Can H₁₁¹⁰⁺ as a centred octagonal bipyramid hold together at any size?

Nucleus 1 (charge 1) is at (0,0,0); nuclei 2–9 (charge 1) are at height z = 0, a from the z axis, at azimuths 0°, 45°, …, 315°; nucleus 10 (charge 1) is at (0,0,0.6a); nucleus 11 (charge 1) is at (0,0,−0.6a). They are held fixed. An electron in ℝ³, at distances r₁, …, r₁₁ from them, has H = −½Δ − 1/r₁ − … − 1/r₁₁ in atomic units. Does its ground energy E(a), plus the nuclear repulsion, ever fall below hydrogen's −0.5? If the charges are multiplied by t, below which t* does some size fall under the scaled atom's −0.5t²?

Bounds are rounded outwards (lower ones down, upper ones up), with coefficients of −1/a² rounded up and sizes after "up to" rounded down. The gap comes from the printed bounds.

The point group D₈h makes the sites within {2–9} and {10,11} equivalent. The repulsion is u/a with u = 2/0.6 + 8/0.765 + 8/1 + 16/1.17 + 1/1.2 + 8/1.41 + 8/1.85 + 4/2, which with exact distances is between 48.3 and 48.4. So H₁₁¹⁰⁺ can be bound only where B = a(−0.5 − E) exceeds u.

Large a. For any vector field F, ‖∇ψ + Fψ‖² ≥ 0 shows that E is above the least value of W = potential + ½div F − ½F². Take F radial, of size Z(1 − r²/(0.3a)²), within 0.3a of each nucleus Z, and zero elsewhere. There the other charges Z′, at distances xa, attract by at most Φ/a + Gr/a², with Φ = Σ Z′/x and G = Σ Z′/(x(x − 0.3)). So W ≥ −Z²/2 − Φ/a − Gr/a² + (Z²r²/2 − 2Zr)/(0.3a)². Minimizing over r leaves −Z²/2 − Φ/a − (2 + 0.09G/Z)²/(0.18a²). Outside, W is harmonic, and it jumps up on leaving a sphere, so it is no lower. With exact distances and Φ and G rounded up, E is above the least of these:
site 1: Φ = 2/0.6 + 8/1 ≈ 11.34 and G = 2/(0.6×0.3) + 8/(1×0.7) ≈ 22.54, giving −0.5 − 11.34/a − 90.2/a²;
site 2: Φ = 2/0.765 + 1/1 + 2/1.17 + 2/1.41 + 2/1.85 + 1/2 ≈ 8.33 and G = 2/(0.765×0.465) + 1/(1×0.7) + 2/(1.17×0.866) + 2/(1.41×1.11) + 2/(1.85×1.55) + 1/(2×1.7) ≈ 11.29, giving −0.5 − 8.33/a − 50.6/a²;
site 10: Φ = 1/0.6 + 8/1.17 + 1/1.2 ≈ 9.36 and G = 1/(0.6×0.3) + 8/(1.17×0.866) + 1/(1.2×0.9) ≈ 14.41, giving −0.5 − 9.36/a − 60.4/a².

Small a. E rises with a (Lieb–Simon) from the united atom's −60.5, so B ≤ u up to a = 48.3/60 ≥ 0.8. Birman–Schwinger floors carry that on. They keep one shell of Sturmians a site, and overstate the attraction by giving all later shells the next one's strength, 1/2:
E(0.8) ≥ −19.3 covers a ≤ 48.3/18.8, so up to 2.5.
From 2.5 on, the large-a formula gives B ≤ 47.5 ≤ 48.3. So no size of this H₁₁¹⁰⁺ is bound. It takes one step with one shell (10 ms) and one step with 2 shells (10 ms).

Charges times t, at size a/t, have t² times the energy and t³ times the repulsion, so t* = sup B/u. (Below it the cluster beats one atom and bare nuclei, though it may still break up in other ways.) The floors below use 18 shells, or where starred Neumann bracketing with a sphere around each nucleus. Between rows E rises, and a²E lies above its chord, being a minimum of functions linear in a. That gives a ceiling on B throughout the stretch from the row before. The last column, from Gaussians, is uncertified.
a | E ≥ | B ≤ | B ≤, throughout | B ≈
0.75 | −13.25 | 9.6 | 10.0 | 9.6
1.5 | −7.602 | 10.7 | 10.7 | 10.7
2.25 | −5.413 | 11.1 | 11.1 | 11.1
3 | −4.246 | 11.3 | 11.3 | 11.2
3.75 | −3.520 | 11.4 | 11.4 | 11.3
4.5 | −3.026 | 11.4 | 11.4 | 11.4
6 | −2.400 | 11.4 | 11.5 | 11.4
7.5 | −2.024 | 11.5 | 11.5 | 11.4
9 | −1.778 | 11.6 | 11.6 | 11.3
12 | −1.484 | 11.9 | 11.9 | 11.3
15 | −1.328 | 12.5 | 12.5 | 11.3
18 | −1.246 | 13.5 | 13.5 | 11.3
22.5 | −1.173* | 15.2 | 15.2 | 11.3
30 | −0.9783 (large-a formula) | 14.4 | 15.2 | 11.3
Beyond 30, the large-a formula gives B ≤ 14.4. At a = 4.5 a Sturmian trial function has E ≤ −3.019, so B reaches 11.3. The ceiling 15.2 comes from 22.5 ≤ a ≤ 30. So 11.3/48.4 ≤ t* ≤ 15.2/48.3, or t* is in [0.233, 0.315], a gap of 35% of the lower end.